Lower bounds from smaller clusters, for charges (−1, −1, +2, +1) of masses (10, 1.5, 1, 1)

Four point charges move in continuous three-dimensional space, with H = Σ pᵢ²/2mᵢ + Σᵢ<ⱼ qᵢqⱼ/rᵢⱼ and ħ = 1. Particles 1 to 4 have charges −1, −1, +2, +1 and masses 10, 1.5, 1, 1. E is the bottom of the spectrum, at zero total momentum. Labels such as 13 name groups of particles. Bound E by splitting H.

Bounds are rounded outwards (lower ones down, upper ones up), with each ν in the sums over pairs rounded down. Gaps, and percentages of them, come from the printed numbers.

If H is split into pieces, E is at least the sum of their ground energies. An attraction −g/r with kinetic energy νk²/2, where the momentum k is conjugate to the separation, has the ground energy −g²/(2ν). An isolated pair has ν = 1/mᵢ + 1/mⱼ:
attracting pairs | g | ν | energy alone
13 | 2 | 1.1 | −20/11
14 | 1 | 1.1 | −5/11
23 | 2 | 5/3 | −1.2
24 | 1 | 5/3 | −0.3

Drop the repulsions (12, 34) and divide each particle's kinetic energy equally among its attractions. Rounded down, the pairs get ν₁₃ = ν₁₄ = 0.55; ν₂₃ = ν₂₄ = 5/6, so E ≥ −½[4/0.55 + 1/0.55 + 4/(5/6) + 1/(5/6)] ≥ −7.5455. Better, particle 1 gives all to 13; 2 gives all to 23; 3 gives 0.78 to 13 and 0.22 to 23; 4 gives 0.5 to 14 and 0.5 to 24. Then ν₁₃ = 0.88; ν₁₄ = ν₂₄ = 0.5; ν₂₃ = 0.8866, and E ≥ −½[4/0.88 + 2 × 1/0.5 + 4/0.8866] ≥ −6.5286.

At zero total momentum p₁ can be eliminated, and any combination Σcₙpₙ with cⱼ − cᵢ = 1 (and c₁ = 0) is conjugate to the separation of i and j. A semidefinite program picks
k₁₃ = 0.38p₂ + p₃ + 0.16p₄, ν₁₃ = 0.932
k₁₄ = 0.17p₂ + 0.07p₃ + p₄, ν₁₄ = 0.715
k₂₃ = −0.64p₂ + 0.36p₃ − 0.14p₄, ν₂₃ = 1.228
k₂₄ = −0.36p₂ − 0.07p₃ + 0.64p₄, ν₂₄ = 0.814
To three decimals, Σνk² is 0.764p₂² + 1.099p₃² + 1.096p₄² + 0.201p₂·p₃ + 0.201p₂·p₄ + 0.202p₃·p₄, and twice the kinetic energy is 0.767p₂² + 1.1p₃² + 1.1p₄² + 0.2p₂·p₃ + 0.2p₂·p₄ + 0.2p₃·p₄. Unrounded, the latter minus the former is positive semidefinite. So E ≥ −½[4/0.932 + 1/0.715 + 4/1.228 + 1/0.814] ≥ −5.0882.

A triple can also keep part of a repulsion. Each takes a positive part of the kinetic form, which fixes its three ν (rounded here, with their shares of the isolated values; the rest of each is spent in triples that lack that pair). Its energy is at least inf (hφ)/φ for its Hamiltonian h and any φ > 0 (Barta). Here log φ is a polynomial of 255 terms in compactified distances, and Bernstein expansions verify the infimum. With optimized shares:
134: potential −0.7/r₁₃ − 1/r₁₄ + 0.96/r₃₄, with ν₁₃ = 0.3719 (34%), ν₁₄ = 0.7541 (69%), ν₃₄ = 0.6483 (32%). Its pair 14 alone would have −0.6630, and the triple is above −0.66927.
234: potential −0.76/r₂₃ − 1/r₂₄ + 1.04/r₃₄, with ν₂₃ = 0.6526 (39%), ν₂₄ = 1.1298 (68%), ν₃₄ = 0.1968 (9.8%). Its pair 23 alone would have −0.4425, and the triple is above −0.44681.
123: potential −1.3/r₁₃ − 1.24/r₂₃ + 1/r₁₂, with ν₁₃ = 0.7138 (65%), ν₂₃ = 0.9268 (56%), ν₁₂ = 0.1771 (23%). Its pair 13 alone would have −1.184, and the triple is above −1.34249.
No attraction goes to 124. So E ≥ −0.66927 − 0.44681 − 1.34249 ≥ −2.4586.

From above, the separately calculated fragments 123 + 4 give E ≤ −2.3756, which 200 correlated Gaussians don't improve. Relative to that energy:
pieces | E ≥ | gap | seconds
pairs, equal shares | −7.5455 | 218% | –
pairs, tuned shares | −6.5286 | 175% | –
pairs, mixed momenta | −5.0882 | 114% | 0.02
triples | −2.4586 | 3.5% | 58
Thus −2.4586 ≤ E ≤ −2.3756, from the row for triples. Triples close 97% of the gap that pairs leave.

The rest is uncertified. The triples' own trial energies add up to −2.4442, so up to about 17% of their gap comes from bounding them, and the rest from the splitting. With the repulsions dropped, the best triples would give about −4.91. The last column is the loss, relative to |E|, of the best splitting without that triple and its copies.
triple | loss without it
134 | 20%
234 | 19%
123 | 48%